N-representability conditions beyond T1 and T2: one C≡C bond of the molecule C#COCC

The molecule C₄H₆O (SMILES C#COCC, with its heavy atoms numbered from the left). Bond lengths in Å: C1–C2 1.20. We keep 6 electrons in 6 atom-centred combinations of RHF/6-31G orbitals, and freeze the other 32. They are 1 = sp(C1→C2), 2 = sp(C2→C1), 3 = p(C1), 4 = p(C2), 5 = p′(C1), 6 = p′(C2).

H = Σ h_pq E_pq + ½ Σ (pq|rs)(E_pq E_rs − δ_qr E_ps), where E_pq = a_p†a_q + b_p†b_q, and a and b annihilate up and down electrons. Our bounds are for this finite model, defined by these rounded integrals, with h_pq = h_qp, (pq|rs) = (qp|rs) = (rs|pq) and all others zero. All energies are in millihartree.
h11 = −2927, h22 = −3005, h33 = −2576, h44 = −2622, h55 = −2573, h66 = −2597, h12 = −827, h13 = 3, h14 = −2, h23 = −10, h24 = −5, h26 = −1, h34 = −172, h35 = 1, h46 = −1, h56 = −185
(11|11) = 865, (11|22) = 602, (11|33) = 636, (11|44) = 447, (11|55) = 633, (11|66) = 445, (22|22) = 881, (22|33) = 437, (22|44) = 664, (22|55) = 435, (22|66) = 662, (33|33) = 615, (33|44) = 354, (33|55) = 549, (33|66) = 344, (44|44) = 649, (44|55) = 344, (44|66) = 579, (55|55) = 609, (55|66) = 353, (66|66) = 644
(12|12) = 14, (13|13) = 90, (14|14) = 4, (15|15) = 89, (16|16) = 4, (23|23) = 4, (24|24) = 96, (25|25) = 4, (26|26) = 96, (34|34) = 6, (35|35) = 32, (36|36) = 1, (45|45) = 1, (46|46) = 34, (56|56) = 6
(11|12) = 4, (11|13) = 1, (11|14) = 1, (11|23) = 1, (11|24) = 1, (11|34) = −2, (11|56) = 1, (22|12) = 1, (22|13) = 1, (22|23) = 3, (22|24) = 2, (22|34) = −3, (33|12) = −6, (33|13) = −1, (33|23) = −1, (33|24) = 1, (33|34) = −8, (33|56) = −5, (44|12) = −8, (44|13) = 1, (44|23) = 2, (44|24) = 3, (44|34) = −9, (44|56) = −7, (55|12) = −6, (55|13) = 1, (55|24) = 1, (55|34) = −7, (55|56) = −5, (66|12) = −8, (66|23) = 2, (66|24) = 1, (66|34) = −9, (66|56) = −7
(12|34) = 6, (12|56) = 6, (13|14) = 9, (13|23) = 7, (13|24) = 30, (14|23) = 3, (14|24) = 8, (15|16) = 9, (15|25) = 8, (15|26) = 30, (15|35) = −1, (16|25) = 3, (16|26) = 8, (23|24) = 8, (25|26) = 9, (26|46) = 1, (34|56) = 4, (35|46) = 5, (36|45) = 1

We want a narrow window on the energy E of the lowest singlet. What should we reach for if even the three-index conditions T1 and T2 aren't enough? The variational 2-RDM (two-electron reduced density matrix) lower bound, or bootstrap, is a semidefinite program. Its unknowns are the one- and two-body moments (expectation values), and it minimizes ⟨H⟩ under conditions that the true state meets. The moments that it finds, the minimizer, need not be those of any state. They can be taken real, and averaged over spin rotations. We start with the sum rules ⟨N⟩ = 6, ⟨E_pq N⟩ = 6⟨E_pq⟩ and ⟨S²⟩ = 0, and with ⟨O†O⟩ ≥ 0 for every O that removes two electrons (the P condition), adds two (Q) or moves one (G). Once we have added the three-index conditions, we set a target for the gap. At each step we try several further conditions, and keep the cheapest that meets the target, or else the cheapest that gains at least two thirds as much as the best.

For orbital 1, say, α1 = a1†a1, β1 = b1†b1, α1′ = 1 − α1, n1 = E11, q1 = n1 − 1, and S1 is its spin. A configuration lists the number of electrons in each orbital. The upper bound comes from a trial state, here the lowest singlet eigenvector, at −11285.735. Its main configurations, with their weights rounded down, are 111111 21.0%, 021111 9.3%, 201111 8.4%, 111120 7.0%, 112011 6.2%, 110211 5.4%. Numbers are computed in floating point unless they are called proved. Proved bounds are rounded outwards. Unproved energies and gains can be off by 1 in their last digit, as we round them so that they add up. Working uses the printed numbers, an expectation value given without working uses the unrounded moments, and a 0 may be a small number rounded.

P, Q and G give −11289.230, which leaves a gap of 3.495. We show a few of the moments, rounded, in units of 10⁻⁴. We mostly pick ones that differ a lot from the trial state's, or that a test below depends on.
moment | meaning | trial state | minimizer
q4q5 | excess electrons in p(C2) times excess electrons in p′(C1) | 930 | 1022
S1·S4 | spin correlation of sp(C1→C2) and p(C2) | −176 | −216
S1·S5 | spin correlation of sp(C1→C2) and p′(C1) | 162 | 200
S2·S3 | spin correlation of sp(C2→C1) and p(C1) | −176 | −216
E51² | a pair from sp(C1→C2) to p′(C1) | −106 | −170
E62² | a pair from sp(C2→C1) to p′(C2) | −107 | −172
E41E32 | electrons from sp(C1→C2) to p(C2) and from sp(C2→C1) to p(C1) | 148 | 225
Against the trial state, the minimizer changes the terms of H that move no electrons by −8.40. Among the others, it saves most on moving a pair from sp(C2→C1) to p′(C2) (−0.62), then a pair from sp(C1→C2) to p′(C1) (−0.57), then a pair from sp(C2→C1) to p(C2) (−0.54).

Erdahl's T1 condition is ⟨O†O + OO†⟩ ≥ 0 for any sum O of products of three annihilators. The three-body terms cancel. T2 is like T1, but for products of a creator followed by two annihilators. The negative eigenvalues of the whole T1 matrix, over spin orbitals, add up to −360 in those units, with most weight on products of the orbitals 566 (7%), 334 (6%), 344 (6%) and 556 (6%). Those of T2 add up to −1473, led by 6†34 (3%), 3†56 (3%), 5†36 (3%) and 6†45 (3%).

To find the numbered tests, we scan thousands of simple inequalities at the minimizer, and pick a few that it breaks, favouring short ones with a large estimated gain.

(1) This tests the amplitude for moving two electrons from sp(C1→C2) and sp(C2→C1) to p(C1) and p(C2) with the T2 operators u = b5†a1a2, v = b5†a3a4 and w = b5†a5a6, writing (u,v) for ⟨u†v + vu†⟩.
(u,u) = ⟨α1α2β5′ + α1′α2′β5⟩ = ⟨β5 + α1α2 − α1β5 − α2β5⟩ = 5324 + 8 − 2407 − 2921 = 4
(v,v) = ⟨α3α4β5′ + α3′α4′β5⟩ = ⟨β5 + α3α4 − α3β5 − α4β5⟩ = 5324 + 18 − 2342 − 2996 = 4
(w,w) = ⟨α5β5′α6 + α5′β5α6′⟩ = ⟨β5 − α5β5 + α5α6 − β5α6⟩ = 5324 − 2269 + 18 − 3037 = 36
(u,v) = ⟨a3†a4†a2a1⟩ = −8
(u,w) = ⟨a5†a6†a2a1⟩ = −8
(v,w) = ⟨a5†a6†a4a3⟩ = −1
For O = 5u + 4v + w, (O,O) = 25(4) + 16(4) + 36 + 40(−8) + 10(−8) + 8(−1) = −208, which is impossible. The trial state gives 80.

T2′ extends T2 by letting each of its two squares add its own single annihilators, on any of the same orbitals, to O.
Adding all of T1, which costs 2695, leaves 2.214. Adding all of T2′ as well, which costs 30201, leaves 0.539.

Step 1. Together they give −11286.274, which leaves a gap of 0.539. We set a target of 0.02.
moment | meaning | trial state | minimizer
q3q6 | excess electrons in p(C1) times excess electrons in p′(C2) | 930 | 952
S3·S6 | spin correlation of p(C1) and p′(C2) | −280 | −287
S4·S5 | spin correlation of p(C2) and p′(C1) | −280 | −287
E21E65 | electrons from sp(C1→C2) to sp(C2→C1) and from p′(C1) to p′(C2) | 8691 | 8672
E43E65 | electrons from p(C1) to p(C2) and from p′(C1) to p′(C2) | 7531 | 7479
Against the trial state, the minimizer changes the terms of H that move no electrons by −1.64. Among the others, it saves most on moving two electrons from p(C1) and p′(C1) to p(C2) and p′(C2) (−0.03), then two electrons from sp(C1→C2) and p′(C1) to sp(C2→C1) and p′(C2) (−0.02), then two electrons from sp(C1→C2) and p(C1) to sp(C2→C1) and p(C2) (−0.02).

We can ask that a few orbitals have a positive reduced density matrix, with only the electron numbers and spins that the other orbitals can complete. Its higher moments are new unknowns, shared with any other condition on those orbitals. Three-positivity is ⟨O†O⟩ ≥ 0 for every O with terms of degree one and three, with the three-body moments as new unknowns.
A condition's cost is its number of Lagrange multipliers: one for an equation or inequality, and r(r + 1)/2 for each spin block with r rows, which makes 2034 for P, Q and G. Its least eigenvalue is that of its matrix at the current minimizer, in the moments' units, with a row for each distinct product of operators. Its gain is the rise in the bound when we add it and solve again. A density matrix has a row for each allowed state. Higher moments are chosen to make the least eigenvalue as large as possible, even where kept conditions share them.
To search for good orbitals for a type and size of condition, we find its least eigenvalue on up to 20 sets, and try those where it is lowest.
condition | cost | least eigenvalue | gain
density matrix of {1,2,5} | 105 | 0.11 | 0.000
density matrix of {1,3,4,5} | 860 | −0.08 | 0.201
density matrix of {1,3,5,6} | 860 | −0.08 | 0.194
density matrix of {2,3,4,6} | 860 | −0.08 | 0.198
density matrices of all triples | 2100 | 0.11 | 0.000
three-positivity on {2,3,4,5} | 5732 | −2.6 | 0.139
three-positivity on {1,3,4,5,6} | 21330 | −6.2 | 0.417
three-positivity on {2,3,4,5,6} | 21330 | −6.2 | 0.418
We keep three-positivity on {2,3,4,5,6}, and the gap falls to 0.121.

Step 2. The unit is now 10⁻⁵.
moment | meaning | trial state | minimizer
S2·S5 | spin correlation of sp(C2→C1) and p′(C1) | −1726 | −1735
S3·S6 | spin correlation of p(C1) and p′(C2) | −2804 | −2816
S4·S5 | spin correlation of p(C2) and p′(C1) | −2804 | −2816
E51² | a pair from sp(C1→C2) to p′(C1) | −1064 | −1097
E62² | a pair from sp(C2→C1) to p′(C2) | −1075 | −1105

The Brillouin conditions are ⟨[H, E_pq]⟩ = 0, which holds in any eigenstate.
condition | cost | least eigenvalue | gain
Brillouin conditions | 15 | – | 0.000
density matrix of {1,2,5} | 105 | 1.1 | 0.000
density matrix of {1,2,3,4} | 860 | −0.22 | 0.021
density matrix of {1,2,4,6} | 860 | −0.11 | 0.055
density matrix of {1,2,5,6} | 860 | −0.22 | 0.020
three-positivity on {1,2,3,4} | 5732 | −1.2 | 0.002
three-positivity on {1,2,3,4,5} | 21330 | −11 | 0.070
three-positivity on {1,2,3,5,6} | 21330 | −11 | 0.070
three-positivity on {1,3,4,5,6} | 21330 | −0.05 | 0.000
The last addition has cut the gain of three-positivity on {1,3,4,5,6} from 0.417 to 0.000. We keep the density matrix of {1,2,4,6}, and the gap falls to 0.066.

Step 3.
moment | meaning | trial state | minimizer
S1·S6 | spin correlation of sp(C1→C2) and p′(C2) | −1726 | −1733
S2·S3 | spin correlation of sp(C2→C1) and p(C1) | −1762 | −1769
S2·S5 | spin correlation of sp(C2→C1) and p′(C1) | −1726 | −1733
E31² | a pair from sp(C1→C2) to p(C1) | −1058 | −1072
E51² | a pair from sp(C1→C2) to p′(C1) | −1064 | −1078

condition | cost | least eigenvalue | gain
density matrix of {1,2,5} | 105 | 0.97 | 0.000
density matrix of {1,2,3,4} | 860 | −0.13 | 0.012
density matrix of {1,2,5,6} | 860 | −0.12 | 0.012
density matrix of {1,3,5,6} | 860 | −0.03 | 0.010
three-positivity on {1,2,3,4} | 5732 | −1.2 | 0.004
three-positivity on {1,2,3,4,5} | 21330 | −5.7 | 0.021
three-positivity on {1,2,3,5,6} | 21330 | −6.4 | 0.021
three-positivity on {1,2,4,5,6} | 21330 | −6.0 | 0.020
We keep three-positivity on {1,2,3,4,5}, and the gap falls to 0.045.

We stop here, as the program now has too many unknowns.

These three additions cost 43520, and fall short of the target. Leaving out each addition in turn would lose 0.238, 0.006 and 0.021. With our additions but without T2′, the gap would be 0.070.

For the conditions that we kept, the Lagrange multipliers write H as a constant plus terms with nonnegative expectation values (a sum-of-squares certificate, too long to print). Rounding them and the trial state, checking in exact arithmetic and rounding the result outwards proves −11285.781 ≤ E ≤ −11285.735.
Evaluating the certificate in the trial state shows where the remaining gap is, rounded so as to add up: 0.012 in all of T2′, 0.024 in three-positivity on {2,3,4,5,6}, 0.001 in the density matrix of {1,2,4,6} and 0.008 in three-positivity on {1,2,3,4,5}. The other conditions have under 0.001 each.